Certifying the spin gap of an acyclic C₁₄H₁₆ non-Kekulé diradical in the Hubbard model

The molecule is C₁₄H₁₆, with the SMILES [CH2]C(=C)C(=C)C(C=CC=C)=C([CH2])C=C. Its 14 carbons, numbered in that order, have one π orbital each, and the 13 bonds are 1–2–3, 4–5, 6–7–8–9–10, 11–12, 13–14, 2–4, 4–6, 6–11 and 11–13. The Hamiltonian is H = −t Σ hᵢⱼ + U Σ nᵢ↑nᵢ↓, where hᵢⱼ = Σσ (c†ᵢσ cⱼσ + h.c.) hops along a bond. Here t = 1 and U = 2, so energies are in units of t.

For 14 π electrons in this finite lattice model, E(M) is the lowest energy with Sᶻ = M, that is, with total spin at least M. Is the ground state a singlet, and by what margin?

Bounds are rounded outwards (lower ones down, upper ones up). Gaps and ratios come from the rounded numbers.

The Hückel levels are ±2.271, ±1.762, ±1.618, ±1.110, ±0.712, ±0.618 and 0 (twice), so 14 free electrons leave an open shell, with two in the two orbitals at 0. That level is spanned by |1⟩ − |3⟩ and |5⟩ − |6⟩ + |8⟩ − |10⟩ + |12⟩, which share no atom. Atoms 1, 3, 4, 7, 9, 11 and 14 form one sublattice, against seven in the other, so Lieb's theorem gives S = 0, but not the size of the gap.

Free electrons have −16.18 at M = 0 and −16.18 at M = 1. With the interaction, matrix-product states of bond dimension 200 give E(0) ≤ −10.7298 and E(1) ≤ −10.7051.

The trial states suggest Δ = E(1) − E(0) ≈ 0.0247, but a positive lower bound on Δ needs a lower bound on E(1) above −10.7298. We minimize ⟨H⟩ over moments for which ⟨A†B⟩ is a positive semidefinite matrix, and verify the dual solution in interval arithmetic. The sector enters as ⟨A†Z⟩ = 0 for Z = Σnᵢ − 14 and, for M = 1, the total Sᶻ − 1. Moments are averaged over particle–hole conjugation and the symmetry (1↔3). Rung 0 draws A and B from 1, cᵢσ, nᵢ, nᵢ↑nᵢ↓, cᵢ↑cᵢ↓ and the spins Sᵢ, and each later rung adds a family, all together with adjoints, spin-rotated images and i ↔ j.

rung | added | moments | seconds | E(0) ≥ | E(1) ≥ | Δ ≥ | Δ ≤
0 | – | 371 and 657 | 0.3 | −16.1817 | −16.1817 | −5.4519 | 5.4766
1 | nᵢ↓cᵢ↑ on the 14 atoms | 486 and 893 | 0.6 | −11.4654 | −11.2436 | −0.5138 | 0.7603
2 | Sᶻᵢcⱼ↑ + S⁻ᵢcⱼ↓ on the 13 bonds | 871 and 1707 | 2.7 | −11.0360 | −10.9153 | −0.1855 | 0.3309
3 | Sᶻᵢcₖ↑ + S⁻ᵢcₖ↓ on the 16 pairs i, k two bonds apart | 1669 and 3370 | 20 | −10.8910 | −10.8332 | −0.1034 | 0.1859
4 | c†ᵢσ cⱼσ′ and cᵢσ cⱼσ′ on the 13 bonds | 2115 and 4397 | 40 | −10.8870 | −10.8253 | −0.0955 | 0.1819

No rung proves Δ > 0: the last leaves 0.1202 between the bounds on E(1), which is 4.9 times the expected gap. The differences of each rung's two lower bounds, 0.2218, 0.1207, 0.0578 and 0.0617 from rung 1 on, are only estimates. At rung 2, a rotation-invariant mixture with only ⟨S²⟩ ≥ 2 has 871 moments and gives E(1) ≥ −11.0360, a loss of 0.1207.

Some uncertified moments at rung 4, beside the symmetry-averaged trial states', are:

moment | M = 0, optimum | M = 0, trial | M = 1, optimum | M = 1, trial
⟨Sᶻ₁⟩ | 0.000 | 0.002 | 0.283 | 0.282
⟨Sᶻ₂⟩ | 0.000 | −0.001 | −0.059 | −0.060
⟨Sᶻ₄⟩ | 0.000 | 0.0005 | −0.011 | −0.026
⟨Sᶻ₅⟩ | 0.000 | −0.002 | 0.106 | 0.115
⟨Sᶻ₆⟩ | 0.000 | −0.001 | 0.099 | 0.135
⟨Sᶻ₇⟩ | 0.000 | 0.0005 | −0.029 | −0.055
⟨Sᶻ₈⟩ | 0.000 | −0.001 | 0.111 | 0.140
⟨Sᶻ₉⟩ | 0.000 | 0.0004 | −0.031 | −0.047
⟨h₁₂⟩ | 1.205 | 1.208 | 1.206 | 1.219
⟨h₂₄⟩ | 0.730 | 0.716 | 0.712 | 0.675
⟨h₄₅⟩ | 1.404 | 1.415 | 1.411 | 1.461
⟨h₄₆⟩ | 0.898 | 0.885 | 0.890 | 0.863
⟨h₆₇⟩ | 1.092 | 1.077 | 1.099 | 1.096
⟨h₆,₁₁⟩ | 0.887 | 0.853 | 0.887 | 0.859
⟨h₇₈⟩ | 1.304 | 1.313 | 1.284 | 1.295
⟨h₈₉⟩ | 1.006 | 0.971 | 1.016 | 0.982

For other values of U the first rungs give these lower bounds on Δ.

U | E(0) ≤ | E(1) ≤ | difference | rung 1 | rung 2
1 | −13.154 | −13.149 | 0.005 | −0.180 | −0.073
4 | −7.385 | −7.346 | 0.039 | −0.991 | −0.386
8 | −4.242 | −4.211 | 0.031 | −1.065 | −0.436
16 | −2.213 | −2.195 | 0.018 | −0.722 | −0.286